Onsager's bound for 81 line charges in a round harmonic trap

81 classical line charges (or point vortices) move in a plane: 10 of kind A (charge q = 1, stiffness s = 1), 25 of kind B (charge q = 1, stiffness s = 2), 6 of kind C (charge q = 1, stiffness s = 3) and 40 of kind D (charge q = 1, stiffness s = 8). A pair at distance r has the energy −qq′ ln r, and the trap gives each particle qsρ²/2, where ρ is its distance from the centre. A charge 4 of the same sign is fixed at the centre. Enclose the lowest energy E₀.

Bounds are rounded outwards (lower ones down, upper ones up). Percentage gaps come from the printed bounds.

Onsager's idea is to smear each charge over a disc of radius a. By Newton's theorem that can only lower the repulsions, and it adds the self-energy q²(1/8 − ½ ln a). The result is a charged fluid, whose energy is convex in its density, so it can't lie below the fluid's equilibrium.

The fluid. A layer that encloses the charge y balances at ρ² = y/s, and adds (y/2)(1 − ln(y/s)) per unit charge, whose integral is y²(3/8 − ¼ ln(y/s)). Stiffer kinds lie inside, with empty gaps between them.
kind | y | ρ | energy
D | 4 to 44 | 0.707 to 2.345 | −107.8707
C | 44 to 50 | 3.83 to 4.082 | −247.0623
B | 50 to 75 | 5 to 6.124 | −1913.0570
A | 75 to 85 | 8.66 to 9.22 | −1353.0712
The total is −3621.0612.

Smearing also raises a particle's trap energy by (1/4)qsa². The two costs are least at a² = q/s, when the disc has the fluid's density, and then total q²(3/8 − ½ ln a). The table uses the unrounded a.
kind | a | cost each | cost in all
A | 1 | 0.375 | 3.7500
B | 0.7071 | 0.548287 | 13.7072
C | 0.5774 | 0.649653 | 3.8979
D | 0.3536 | 0.89486 | 35.7944
Subtracting 57.1495 gives E₀ ≥ −3678.22.

The best of 228 numerical descents gives −3678.22 ≤ E₀ ≤ −3671.62. Its particles lie at these ρ:
kind | fluid | crystal | 2a | median distance to the nearest particle of any kind
A | 8.66–9.22 | 10 at 8.91–8.92 | 2.00 | 3.41
B | 5.00–6.12 | 25 at 5.50–5.64 | 1.41 | 1.32
C | 3.83–4.08 | 6 at 3.94–3.95 | 1.15 | 1.74
D | 0.71–2.35 | 8 at 0.97–0.99, 13 at 1.45–1.56, 19 at 1.99–2.09 | 0.71 | 0.59

Overlapping discs account for 0.8% of the gap (uncertified, from unrounded values): 17 BB pairs within 1.41, the closest at 1.30 (under 0.1%) and 54 DD pairs within 0.71, the closest at 0.58 (0.8%). The rest is the smeared crystal's energy above the fluid's. Relative to Σq² = 81, the gap is 8.1%. Other shapes, each at its best size, do no better:
smearing | lower bound | gap
hollow rings | −3682.2 | 13%
Gaussian clouds | −3679.78 | 10%
discs of one radius, 0.451 | −3683.7 | 15%